Branching on symmetry in a 2-RDM bound: 6 electrons in 5 orbitals of aminocarbene with its C–H3 bond stretched to 1.85 Å

Aminocarbene (CH₃N, SMILES [CH]N), with its C–H3 bond stretched from 1.11 to 1.85 Å. Bond lengths in Å: C–N 1.30. We keep 6 electrons in 5 atom-centred combinations of RHF/cc-pVDZ orbitals, and freeze the other 10. They are 1 = sp(C), 2 = pz(C), 3 = pz(N), 4 = p(C→H3), 5 = s(H3).

H = Σ h_pq E_pq + ½ Σ (pq|rs)(E_pq E_rs − δ_qr E_ps), where E_pq = a_p†a_q + b_p†b_q, and a and b annihilate up and down electrons. Our bounds are for this finite model, defined by these rounded integrals, with h_pq = h_qp, (pq|rs) = (qp|rs) = (rs|pq) and all others zero. All energies are in millihartree.
h11 = −2494, h22 = −2362, h33 = −2155, h44 = −2394, h55 = −1708, h14 = −109, h15 = −64, h23 = −118, h45 = −80
(11|11) = 648, (11|22) = 560, (11|33) = 296, (11|44) = 540, (11|55) = 258, (22|22) = 624, (22|33) = 350, (22|44) = 558, (22|55) = 268, (33|33) = 700, (33|44) = 340, (33|55) = 204, (44|44) = 641, (44|55) = 323, (55|55) = 637
(12|12) = 91, (13|13) = 2, (14|14) = 77, (15|15) = 2, (23|23) = 6, (24|24) = 38, (25|25) = 1, (34|34) = 2, (45|45) = 9
(11|14) = −12, (11|15) = 8, (11|23) = −16, (11|45) = −24, (22|14) = 14, (22|15) = 5, (22|23) = −8, (22|45) = −22, (33|14) = −11, (33|15) = 3, (33|23) = −11, (33|45) = −9, (44|14) = 48, (44|15) = 5, (44|23) = −10, (44|45) = −17, (55|14) = 44, (55|15) = −9, (55|23) = −2, (55|45) = −4
(12|13) = −9, (12|24) = 19, (12|25) = 1, (12|34) = −3, (13|24) = −3, (13|34) = 1, (14|15) = −7, (14|23) = −4, (14|45) = 7, (15|45) = 1, (23|45) = 1, (24|25) = −2, (24|34) = −2, (24|35) = 1

We want a narrow window on the energy E of the lowest singlet. Does symmetry help more than further positivity conditions? The variational 2-RDM (two-electron reduced density matrix) lower bound, or bootstrap, is a semidefinite program. Its unknowns are the one- and two-body moments (expectation values), and it minimizes ⟨H⟩ under conditions that the true state meets. The moments that it finds, the minimizer, need not be those of any state. They can be taken real, and averaged over spin rotations and the changes of orbitals' signs that leave H unchanged. We start with the sum rules ⟨N⟩ = 6, ⟨E_pq N⟩ = 6⟨E_pq⟩ and ⟨S²⟩ = 0, and with ⟨O†O⟩ ≥ 0 for every O that removes two electrons (the P condition), adds two (Q) or moves one (G). Our plan from the start is to branch on a symmetry. In the first step we compare that with some cheap conditions, and then we set a target for the gap. At each later step we try further conditions, going on to larger ones, up to a limit, if none gains much. We shortlist them by their results, and from that list keep the cheapest that meets the target, or else the cheapest that gains at least half as much as the best.

For orbital 1, say, α1 = a1†a1, β1 = b1†b1, α1′ = 1 − α1, n1 = E11, q1 = n1 − 1, S1 is its spin, and s1 projects on single occupation. A configuration lists the number of electrons in each orbital. The upper bound comes from a trial state, here the lowest singlet eigenvector, at −8326.540. Its main configurations, with their weights rounded down, are 20211 40.3%, 21111 27.7%, 20202 10.2%, 21102 10.0%, 20220 5.3%, 21120 2.9%. Numbers are computed in floating point unless they are called proved. Proved bounds are rounded outwards. Unproved energies and gains can be off by 1 in their last digit, as we round them so that they add up. Working uses the printed numbers, an expectation value given without working uses the unrounded moments, and a 0 may be a small number rounded.

Step 1. P, Q and G give −8329.500, which leaves a gap of 2.960. We show a few of the moments, rounded, in units of 10⁻⁴. We mostly pick ones that differ a lot from the trial state's, or that a test below depends on.
moment | meaning | trial state | minimizer
s5 | s(H3) singly occupied | 7020 | 7054
S2·S4 | spin correlation of pz(C) and p(C→H3) | 102 | 275
S2·S5 | spin correlation of pz(C) and s(H3) | −108 | −297
S3·S4 | spin correlation of pz(N) and p(C→H3) | −108 | −277
E41 | an electron from sp(C) to p(C→H3) | 287 | 247
E41² | a pair from sp(C) to p(C→H3) | −429 | −594
E41E51 | electrons from sp(C) to p(C→H3) and from sp(C) to s(H3) | 560 | 792
Against the trial state, the minimizer changes the terms of H that move no electrons by −1.23. Among the others, it saves most on moving a pair from sp(C) to p(C→H3) (−1.27), then an electron from sp(C) to p(C→H3) (−0.96), then a pair from sp(C) to pz(C) (−0.51).

To find the numbered tests, we scan thousands of simple inequalities at the minimizer, and pick a few that it breaks, favouring short ones with a large estimated gain. For contrast, we sometimes add one that it meets.

Erdahl's T1 condition is ⟨O†O + OO†⟩ ≥ 0 for any sum O of products of three annihilators. The three-body terms cancel.
(1) This tests the amplitude for moving an electron from p(C→H3) to s(H3) with the T1 operators u = a4a5b5, v = a1b1a5 and w = a1b1a4, writing (u,v) for ⟨u†v + vu†⟩.
(u,u) = ⟨α4α5β5 + α4′α5′β5′⟩ = ⟨1 − α4 − α5 − β5 + α4α5 + α4β5 + α5β5⟩ = 10000 − 4401 − 5644 − 5644 + 50 + 3538 + 2117 = 16
(v,v) = ⟨α1β1α5 + α1′β1′α5′⟩ = ⟨α5 + α1′β1′ − α1′α5 − β1′α5⟩ = 5644 + 155 − 97 − 89 = 5613
(w,w) = ⟨α1β1α4 + α1′β1′α4′⟩ = ⟨α4 + α1′β1′ − α1′α4 − β1′α4⟩ = 4401 + 155 − 122 − 113 = 4321
(u,v) = ⟨−a4†b5†b1a1⟩ = −396
(u,w) = ⟨a5†b5†b1a1⟩ = −189
(v,w) = ⟨a5†a4 − a5†a4α1′ − a5†a4β1′⟩ = 4395 − (−6) − (−8) = 4409
For O = 18u + 3v − 2w, (O,O) = 324(16) + 9(5613) + 4(4321) + 108(−396) − 72(−189) − 12(4409) = −9083, which is impossible. The trial state gives 3245.

T2 is like T1, but for products of a creator followed by two annihilators. Braces limit O to some orbitals. Three sets in braces give the orbitals for each of O's three factors.
A condition's cost is its number of Lagrange multipliers: one for an equation or inequality, and r(r + 1)/2 for each spin block with r rows, which makes 1000 for P, Q and G. Its least eigenvalue is that of its matrix at the current minimizer, in the moments' units, with a row for each distinct product of operators. Its gain is the rise in the bound when we add it and solve again.
To search for good orbitals for a type of condition, we estimate the gains of many choices, solve with up to three of the most promising, and list the best. Other candidates may just take the orbitals of a numbered test. In all we solve with 9 conditions, and list 4.
condition | cost | least eigenvalue | gain
T2 on {1}†{4}{1,5} | 13 | −13 | 0.056
T1 on {1,4,5} | 37 | −40 | 0.604
T2 on {1,4} | 39 | −1.4 | 0.002
(1) for every choice of orbitals | 60 | – | 0.253

Now consider symmetry. Every term of H changes the number of electrons in {2,3} by an even amount, so an eigenstate can be taken to have a definite parity there, which is that of the number of singly occupied orbitals.
{2,3} is even in the trial state, which requires s2 − s3 = 0. The minimizer has ⟨s2 − s3⟩ = 4149 − 4164 = −15, which shows that it mixes in the other parity.

We can ask that a few orbitals have a positive reduced density matrix, with only the electron numbers and spins that the other orbitals can complete. Its higher moments are new unknowns, shared with any other condition on those orbitals.
We can add the density matrix of such a set with both parities, or branch: solve once with only its even states and once with only its odd ones, and take the lower of the two bounds.
orbitals | both parities | even | odd | gain
{2,3} | −8329.500 | −8329.108 | −8151.290 | 0.392
As planned, we branch on {2,3}, which gains less than the best of the conditions above, even though we put a low cap on their cost. Adding all of T1 instead would gain 1.844 at a cost of 875. The odd branch is already above the trial state, so only the even one needs more work, and its gap is 2.568. We set a target of 0.4. From now on, a density matrix keeps only the states that can occur in that branch.

Step 2.
moment | meaning | trial state | minimizer
s5 | s(H3) singly occupied | 7020 | 7047
S2·S4 | spin correlation of pz(C) and p(C→H3) | 102 | 195
S2·S5 | spin correlation of pz(C) and s(H3) | −108 | −207
E41² | a pair from sp(C) to p(C→H3) | −429 | −561
E51q4 | an electron from sp(C) to s(H3), times excess electrons in p(C→H3) | −167 | −93

The negative eigenvalues of the whole T1 matrix, over spin orbitals, add up to −482 in those units, with most weight on products of the orbitals 455 (12%), 145 (11%), 445 (10%) and 122 (8%). Those of T2 add up to −3852, led by 1†45 (4%), 2†45 (4%), 4†45 (3%) and 5†12 (3%).

(2) This tests the amplitude for moving two electrons from sp(C) to p(C→H3) and s(H3) with the T1 operators u = a4a5b5, v = b1a4a5 and w = a1b1a5.
(u,u) = ⟨α4α5β5 + α4′α5′β5′⟩ = ⟨1 − α4 − α5 − β5 + α4α5 + α4β5 + α5β5⟩ = 18
(v,v) = ⟨β1α4α5 + β1′α4′α5′⟩ = ⟨β1′ − β1′α4 − β1′α5 + α4α5⟩ = 23
(w,w) = ⟨α1β1α5 + α1′β1′α5′⟩ = ⟨α5 + α1′β1′ − α1′α5 − β1′α5⟩ = 5614
(u,v) = ⟨−b5†b1 + b5†b1α4 + b5†b1α5⟩ = 26
(u,w) = ⟨−a4†b5†b1a1⟩ = −375
(v,w) = ⟨a4†a1β1′ − a4†a1α5⟩ = −105
For O = 18u − 10v + w, (O,O) = 324(18) + 100(23) + 5614 − 360(26) + 36(−375) − 20(−105) = −7014, which is impossible. The trial state gives 2480. Mixing in 7014/9494 ≈ 74% of the trial state would repair it, so alone it can close at most that much of the gap.

(3) X = α2 + α3 + α5 − β2 − β3 takes integer values, so X(X − 1) ≥ 0.
⟨½X(X − 1)⟩ = ⟨β2 + β3 − α2β2 + α2α3 − β2α3 − α2β3 + β2β3 + α2α5 − β2α5 − α3β3 + α3α5 − β3α5⟩ = 2372 + 7754 − 303 + 129 − 2192 − 2192 + 129 + 1336 − 1474 − 5685 + 4359 − 4240 = −7, which is impossible. The trial state gives 4.4. So alone it can close at most 7/11.4 ≈ 61% of the gap.

Doublet or quartet limits O to that spin. A density matrix has a row for each allowed state. Higher moments are chosen to make the least eigenvalue as large as possible, even where kept conditions share them.
We solve with 15 conditions, and list 8.
condition | cost | least eigenvalue | gain
(3) alone | 1 | – | 0.054
(2) alone | 1 | – | 0.093
density matrix of {1,2} | 15 | 2.4 | 0.000
quartet T2 on {1,4}†{1,5}{4,5} | 21 | −45 | 0.772
(3) for every choice of orbitals | 30 | – | 0.054
doublet T1 on {1,4,5} | 36 | −41 | 0.517
T1 on {1,4,5} | 37 | −41 | 0.517
T2 on {1,5}†{5}{1,4} | 46 | −33 | 0.668
We keep quartet T2 on {1,4}†{1,5}{4,5}, and the gap falls to 1.796.

Step 3.
moment | meaning | trial state | minimizer
s5 | s(H3) singly occupied | 7020 | 7035
S2·S4 | spin correlation of pz(C) and p(C→H3) | 102 | 200
S2·S5 | spin correlation of pz(C) and s(H3) | −108 | −210
E41² | a pair from sp(C) to p(C→H3) | −429 | −505
E41E51 | electrons from sp(C) to p(C→H3) and from sp(C) to s(H3) | 560 | 669

The negative eigenvalues of T1 add up to −319, led by 455 (9%), 122 (9%), 145 (9%) and 123 (8%). Those of T2 add up to −2846, led by 2†45 (3%), 1†35 (3%), 4†45 (3%) and 3†14 (3%).

(4) This tests the amplitude for moving two electrons from sp(C) to p(C→H3) and s(H3) with the T1 operators u = a4a5b5, v = a4b4a5, w = a1b1a5 and x = a1a5b5.
(u,u) = ⟨α4α5β5 + α4′α5′β5′⟩ = ⟨1 − α4 − α5 − β5 + α4α5 + α4β5 + α5β5⟩ = 24
(v,v) = ⟨α4β4α5 + α4′β4′α5′⟩ = ⟨1 − α4 − β4 − α5 + α4β4 + α4α5 + β4α5⟩ = 45
(w,w) = ⟨α1β1α5 + α1′β1′α5′⟩ = ⟨α5 + α1′β1′ − α1′α5 − β1′α5⟩ = 5601
(x,x) = ⟨α1α5β5 + α1′α5′β5′⟩ = ⟨α1′ − α1′α5 − α1′β5 + α5β5⟩ = 2096
(u,v) = ⟨b5†b4 − b5†b4α4 − b5†b4α5⟩ = 0
(u,w) = ⟨−a4†b5†b1a1⟩ = −335
(u,x) = ⟨−a4†a1 + a4†a1α5 + a4†a1β5⟩ = −56
(v,w) = ⟨a4†b4†b1a1⟩ = −253
(v,x) = ⟨−a4†b4†b5a1⟩ = −139
(w,x) = ⟨b5†b1α1′ − b5†b1α5⟩ = −80
For O = 12u + 7v + w + x, (O,O) = 144(24) + 49(45) + 5601 + 2096 + 168(0) + 24(−335) + 24(−56) + 14(−253) + 14(−139) + 2(−80) = −1674, which is impossible. The trial state gives 405.

(5) The spin of s(H3) can couple to p(C→H3) only while that holds one electron, and S4·S5 is −¾ in a singlet and ¼ in a triplet. So S4·S5 ≥ −¾ s4.
⟨¾ s4 + S4·S5⟩ = ¾(6992) + (−5240) = 4, so it holds. The trial state gives 9.

We solve with 24 conditions, and list 10.
condition | cost | least eigenvalue | gain
doublet T1 on {1,4,5} | 36 | −14 | 0.127
T1 on {1,4,5} | 37 | −14 | 0.127
density matrix of {1,4,5} | 49 | −7.5 | 0.370
density matrix of {2,4,5} | 77 | −2.7 | 0.394
quartet T2 on {1,3,4,5}†{3,5}{4,5} | 78 | −10 | 0.132
T2 on {1,2,4}†{5}{2,4} | 99 | −8.9 | 0.075
density matrices of {1,4,5} and {2,4,5} | 126 | −7.5 | 0.580
quartet T2 on {1,2,3}†{2,4,5}{3,4,5} | 171 | −10 | 0.185
T2 on {1,4,5}†{3}{1,4,5} | 216 | −10 | 0.179
T1 on {1,2,4,5} | 220 | −16 | 0.200
We keep the density matrix of {1,4,5}, and the gap falls to 1.426.

Step 4.
moment | meaning | trial state | minimizer
S2·S4 | spin correlation of pz(C) and p(C→H3) | 102 | 157
S3·S4 | spin correlation of pz(N) and p(C→H3) | −108 | −158
S3·S5 | spin correlation of pz(N) and s(H3) | 102 | 156
E41² | a pair from sp(C) to p(C→H3) | −429 | −499
E21E24 | electrons from sp(C) to pz(C) and from p(C→H3) to pz(C) | −106 | −163
Against the trial state, the minimizer changes the terms of H that move no electrons by −0.70. Among the others, it saves most on moving a pair from sp(C) to p(C→H3) (−0.54), then two electrons from sp(C) and p(C→H3) to pz(C) (−0.22), then an electron from sp(C) to p(C→H3) (−0.18).

The negative eigenvalues of T1 add up to −271, led by 122 (11%), 223 (9%), 445 (9%) and 145 (8%). Those of T2 add up to −2319, led by 3†12 (4%), 2†45 (3%), 1†23 (3%) and 2†23 (3%).

(6) Let T = S1 + S4 + S5, the spin of sp(C), p(C→H3) and s(H3), and X = s5 − s1 − s4. If just 5 is singly occupied, X = 1 and a spin is left over, so T² ≥ ¾. Otherwise X ≤ 0. So T² ≥ ¾X.
⟨T² − ¾X⟩ = ⟨(3/2) s1 + (3/2) s4 + 2 S1·S4 + 2 S1·S5 + 2 S4·S5⟩ = (3/2)(28) + (3/2)(7006) + 2(−3) + 2(−17) + 2(−5251) = 9, so it holds. The trial state gives 19.5.

We solve with 13 conditions, and list 5.
condition | cost | least eigenvalue | gain
density matrix of {1,2,4,5} | 151 | −6.0 | 0.996
quartet T2 on {2,4,5}†{2,4,5}{3,4,5} | 171 | −19 | 0.194
T2 on {2,3}†{1,4}{2,3} | 172 | −18 | 0.178
T1 on {1,2,3,4} | 220 | −12 | 0.102
doublet T1 on {1,2}{2,5}{1,3,4,5} | 253 | −21 | 0.191
We keep the density matrix of {1,2,4,5}, and the gap falls to 0.430.

Step 5.
moment | meaning | trial state | minimizer
q2q5 | excess electrons in pz(C) times excess electrons in s(H3) | −458 | −421
q3q4 | excess electrons in pz(N) times excess electrons in p(C→H3) | −438 | −400
q3q5 | excess electrons in pz(N) times excess electrons in s(H3) | 476 | 437
E41² | a pair from sp(C) to p(C→H3) | −429 | −442
E21E43 | electrons from sp(C) to pz(C) and from pz(N) to p(C→H3) | −159 | −135

The negative eigenvalues of T1 add up to −61, led by 123 (18%), 124 (10%), 233 (9%) and 223 (9%). Those of T2 add up to −568, led by 1†35 (5%), 3†14 (5%), 3†23 (4%) and 1†34 (4%).

A triangle inequality says that the probabilities of an occupation pattern on three spin orbitals and of its opposite have a nonnegative sum.
We solve with 13 conditions, and list 7.
condition | cost | least eigenvalue | gain
T1 on {1,2,3} | 37 | 1.3 | 0.000
doublet T1 on {2,3}{2,3}{1,3,4,5} | 105 | −7.7 | 0.008
density matrix of {1,2,3,4} | 154 | −2.3 | 0.420
quartet T2 on {2,4,5}†{2,4,5}{3,4,5} | 171 | −0.71 | 0.003
T2 on {2,3}†{1,4}{2,3} | 172 | −8.2 | 0.007
quartet T2 on {2,3}†{1,3,4,5}{2,3,4,5} | 210 | −6.8 | 0.079
all triangle inequalities | 240 | 2.2 | 0.000
The last addition has cut the gain of quartet T2 on {2,4,5}†{2,4,5}{3,4,5} from 0.194 to 0.003. We keep the density matrix of {1,2,3,4}, and the gap falls to 0.010.

T2′ extends T2 by letting each of its two squares add its own single annihilators, on any of the same orbitals, to O.
That meets the target. Without branching, the same additions and the density matrix of {2,3} with both parities would leave 0.010. For comparison, the even branch would leave 1.038 with all of T1 at a cost of 875, or 0.032 with all of T2′ at a cost of 10455.

For the conditions that we kept, the Lagrange multipliers write H as a constant plus terms with nonnegative expectation values (a sum-of-squares certificate, too long to print). Rounding them and the trial state, checking in exact arithmetic and rounding the result outwards proves that the odd branch is at least −8151.290, and that −8326.551 ≤ E ≤ −8326.539.
Evaluating the certificate in the trial state shows where the remaining gap is, rounded so as to add up: 0.002 in P, 0.007 in Q and 0.001 in G. The other conditions have under 0.001 each.